Order of two Bloch levels at Γ in a hexagonal lattice with space group P31m

A particle in the infinite continuum has H = −∇² + V, with

V = −0.1 C₁ + 0.1 C₂ − 0.05 C₃ + 0.05 C₄
C₁ = cos z
C₂ = sin z
C₃ = [cos x + cos y + cos(x − y)] cos z
C₄ = sin(2x − y) − sin(x − 2y) − sin(x + y)

The coordinates are the phases bᵢ·r of the cell's reciprocal basis, so ∇² = ∂x² + ∂x∂y + ∂y² + 0.25∂z², with energies in units of ħ²b₁²/2m. Reciprocal vectors G = (h, j, l) have integer entries, and |G|² = h² + hj + j² + 0.25l².

At Bloch vector k = (0, 0, 0), sector A is odd under (x, y, z) → (−x, −x + y, z) and (y, x, z). Sector B is even under (−x, −x + y, z) and (y, x, z). Bound their lowest levels, E_A and E_B, and Δ = E_B − E_A.

Bounds are rounded outwards (lower ones down, upper ones up), and each term in a sum's upper bound is rounded up. Percentages and bounds on Δ come from the printed numbers.

Term by term V ≥ −(0.1×1 + 0.1×1 + 0.05×3 + 0.05×3) = −0.5, and subdividing the cell proves V ≥ v = −0.282.

Sector A has symmetrized waves of kinetic energy 1, 1.25, 1.25, …, of which five are needed.

function | kinetic energy t | mean square
f₁ = sin x − sin y − sin(x − y) | 1 | 3/2
f₂ = [sin x − sin y − sin(x − y)] sin z | 1.25 | 3/4
f₃ = [sin x − sin y − sin(x − y)] cos z | 1.25 | 3/4
f₄ = [sin 2x − sin 2y − sin(2x − 2y)] cos z | 4.25 | 3/4
f₅ = cos(3x − 2y) − cos(3x − y) − cos(2x − 3y) + cos(2x + y) + cos(x − 3y) − cos(x + 2y) | 7 | 3

C₁f₁ = f₃
C₂f₁ = f₂
C₃f₁ = −f₃ + (1/2) f₄
C₄f₁ = (1/2) f₅
Vf₁ = 0.1 f₂ − 0.05 f₃ − 0.025 f₄ + 0.025 f₅

So f₁ has energy θ = 1, and squared couplings (after normalization) w₂ = 0.1²/2 = 0.005, w₃ = 0.05²/2 = 0.00125, w₄ = 0.025²/2 = 0.0003125 and w₅ = 0.025²×2 = 0.00125. W = V − v is nonnegative with mean 0.282 in f₁, so Cauchy–Schwarz gives W ≥ |Wf₁⟩⟨Wf₁|/⟨f₁, Wf₁⟩ (Aronszajn). This rank-one term lifts the lowest level of −∇² + v from 0.718 to at least E, for any E between that and the next level, 0.968, at which Σ w/(t + v − E) ≤ 0.282²/(E − 0.718) − 0.282. At E = 0.915 the left side is 0.00625/0.053 + 0.0003125/3.053 + 0.00125/5.803 ≤ 0.1180 + 0.0002 + 0.0003 = 0.1185 and the right is at least 0.1216, so E_A ≥ 0.915. V averages 0 in f₂, so f₁ + u f₂ has energy (1 + 0.1 u + 0.625 u²)/(1 + 0.5 u²), and u = −0.37 gives E_A ≤ 0.982.

Sector B starts at t = 0, 0.25, 0.25, …, of which five are needed.

function | t | mean square
g₁ = 1 | 0 | 1
g₂ = cos z | 0.25 | 1/2
g₃ = sin z | 0.25 | 1/2
g₄ = [cos x + cos y + cos(x − y)] cos z | 1.25 | 3/4
g₅ = sin(2x − y) − sin(x − 2y) − sin(x + y) | 3 | 3/2

C₁g₁ = g₂
C₂g₁ = g₃
C₃g₁ = g₄
C₄g₁ = g₅
Vg₁ = −0.1 g₂ + 0.1 g₃ − 0.05 g₄ + 0.05 g₅

Here θ = 0, and w₂ = 0.1²/2 = 0.005, w₃ = 0.1²/2 = 0.005, w₄ = 0.05²×(3/4) = 0.001875 and w₅ = 0.05²×(3/2) = 0.00375. Now W has mean 0.282, and E = −0.1 lies between −0.282 and −0.032. The sum is 0.01/0.068 + 0.001875/1.068 + 0.00375/2.818 ≤ 0.148 + 0.002 + 0.002 = 0.152, against 0.282²/0.182 − 0.282 ≥ 0.154, so E_B ≥ −0.1. V averages 0 in g₂, so g₁ + u g₂ has energy (−0.1 u + 0.125 u²)/(1 + 0.5 u²), and u = 0.37 gives E_B ≤ −0.01.

So far −1.082 ≤ Δ ≤ −0.925, which already puts B lower. Now let P project on a sector's n functions of least kinetic energy, listed above or not. Ritz's upper bound ignores the rest. Schur's lower bound keeps the couplings to them, but lowers V to −0.282 among them. Aronszajn's lowers W = V + 0.282 ≥ 0 to WP(PWP)⁻¹PW, and also bounds the second level, which Temple's inequality needs.

sector | n | Ritz (upper) | Schur | Aronszajn | Temple | (upper − best lower)/splitting | time
A | 1 | 1.000 | 0.903 | 0.915 | no bound | 8.4% | 4 ms
A | 3 | 0.97710 | 0.97644 | 0.97645 | 0.97034 | 0.064% | 3 ms
A | 7 | 0.97686 | 0.97654 | 0.97654 | 0.97108 | 0.032% | 4 ms
A | 16 | 0.97677 | 0.97654 | 0.97654 | 0.97210 | 0.023% | 4 ms
A | 37 | 0.97655715 | 0.97655712 | 0.97655712 | 0.97655648 | 3.0×10⁻⁶% | 6 ms
B | 1 | 0.000 | −0.119 | −0.099 | no bound | 9.8% | 5 ms
B | 3 | −0.0350 | −0.0391 | −0.0390 | −0.0579 | 0.39% | 4 ms
B | 8 | −0.0370 | −0.0386 | −0.0386 | −0.0513 | 0.16% | 5 ms
B | 20 | −0.0384247 | −0.0384267 | −0.0384266 | −0.0384587 | 0.00019% | 6 ms

Hence −1.01498375 ≤ Δ ≤ −1.01498182, and B is lower. Among all the levels at this k (uncertified), E_A is band 7 and E_B is band 1.

First-order perturbation theory gives Δ = −1. Second order gives 1 − 0.00625/0.25 − 0.0003125/3.25 − 0.00125/6 ≈ 0.9747 for A, which is provably too low, by about 0.18% of |Δ|. For B it gives 0 − 0.01/0.25 − 0.001875/1.25 − 0.00375/3 ≈ −0.0428, which is provably too low, by about 0.43% of |Δ|.

Against E_B ≈ −0.038427 (from a more precise calculation), at n = 8 the Ritz value, −0.037090, is 0.001337 too high and the Schur bound, −0.038539, is 0.000112 too low. The omitted part of the state has mean kinetic energy 2.9 and mean potential −0.06 (uncertified), where the bound assumes −0.282. Giving every omitted function the least of their kinetic energies, 2, makes the Schur bound −0.039326, which multiplies its error by 8.0. Using the floor −0.5 instead makes the Schur bound −0.038668, which multiplies its error by 2.2.